A strict-correlation bound on the ground state of three electrons hopping on 7 sites of a triangular lattice

A finite lattice model has three spin-polarized electrons, at most one per site. Along two unit vectors at 60°, the sites are A (1,0), B (2,0), C (0,1), D (1,1), E (2,1), F (1,2), G (2,2):

   A B
  C D E
     F G

The softened Coulomb pair energy 500/√(r² + 9) is rounded to w = 158, 144, 139, 125 at squared distances r² = 1, 3, 4, 7. A trap 47r² around D gives the rounded site energies v = A 47, B 47, C 47, D 0, E 47, F 47, G 141. With n_i counting the particles on site i, the Hamiltonian is Ĥ = T + Σ v_i n_i + W, where W is the total repulsion and T hops with amplitude −t = −20 along the bonds AB, AC, AD, BD, BE, CD, DE, DF, EF, EG, FG. E₀ is its lowest eigenvalue.

Bounds are rounded outwards (lower ones down, upper ones up). Gaps come from the printed numbers.

The pair energies are
    B   C   D   E   F   G
A 158 158 158 144 139 125
B     144 158 158 144 139
C         158 139 144 125
D             158 158 144
E                 158 158
F                     158

Upper bounds. Without hopping, a best configuration (list of occupied sites) is ADF, with repulsion 158 + 139 + 158 = 455 and site energy 94, so E₀ ≤ 549. A trial vector from diagonalizing 35 states gives E₀ ≤ 479.42, with ⟨n⟩ = A 0.33, B 0.65, C 0.58, D 0.46, E 0.36, F 0.56, G 0.06. Gaps are relative to the 69.58 that hopping gains.

Lower bounds. For any potential u, Ĥ = (T + Σ (v_i + u_i) n_i) + (W − Σ u_i n_i). The first part describes free fermions, and is at least the sum of its lowest filled levels, which are rounded down here. The second is classical, and is at least its minimum over the 35 configurations.
1. Take u = 0. The filled levels sum to −39.05 + 23.41 + 41.19 = 25.55. The classical minimum is 408, at ACG (tied with BCG). So E₀ ≥ 433.55 (gap 66%).
2. Take u = −v, which leaves bare hopping. The filled levels sum to −67.89 − 31.86 − 4.03 = −103.78. The classical minimum is 455 + 94 = 549, at ADF (tied with CDE). So E₀ ≥ 445.22 (gap 49%).
3. Take the mean field of the trial occupations, Σ_{j≠i} w_ij ⟨n_j⟩, rounded and shifted: u = (50, 0, 3, 46, 47, 8, 62). The filled levels sum to −6.28 + 42.39 + 47.60 = 83.71. The classical minimum is 427 − 159 = 268, at AEG. So E₀ ≥ 351.71 (gap 184%).
4. Maximize over u, which is Kohn–Sham theory with the strictly correlated functional, and round: u = (29, 36, 24, 52, 33, 26, 0). The filled levels sum to 1.90 + 50.32 + 74.18 = 126.40. The classical minimum is 460 − 114 = 346, at ADE (tied with ADG, BCF, BDF and CDE). So E₀ ≥ 472.40 (gap 10%).

Before u is rounded, mixtures of the free ground states and of the classical minima share one density, A 0.37, B 0.56, C 0.61, D 0.46, E 0.38, F 0.56, G 0.06 (uncertified). The determinant of the filled levels is itself a trial state, with energy at most 480.3. The gap of 7.02 has two sources: the trial vector lies 0.79 above step 4's sum of levels and 6.23 above its classical minimum. Eight of the vector's likeliest configurations are
configuration | repulsion W | Σu | W − Σu above its minimum | probability
BCF | 144 + 144 + 144 = 432 | 86 | 0 | 0.169
BDF | 158 + 144 + 158 = 460 | 114 | 0 | 0.102
BCE | 144 + 158 + 139 = 441 | 93 | 2 | 0.079
BCD | 144 + 158 + 158 = 460 | 112 | 2 | 0.067
ABF | 158 + 139 + 144 = 441 | 91 | 4 | 0.065
CDF | 158 + 144 + 158 = 460 | 102 | 12 | 0.063
BDE | 158 + 158 + 158 = 474 | 121 | 7 | 0.062
ACF | 158 + 139 + 144 = 441 | 79 | 16 | 0.049

Changing the hopping, with u optimized anew and each gap relative to that hopping's gain:
t | E₀ ≥, with u = 0 | E₀ ≥, best u | E₀ ≤ | gap
3 | 493.5 | 541.68 | 543.73 | 39%
10 | 471.8 | 518.51 | 523.45 | 19%
20 | 433.5 | 472.40 | 479.42 | 10%
30 | 388.3 | 424.02 | 430.94 | 5.9%
100 | 38.9 | 68.90 | 75.31 | 1.4%
300 | −992.7 | −965.45 | −959.08 | 0.42%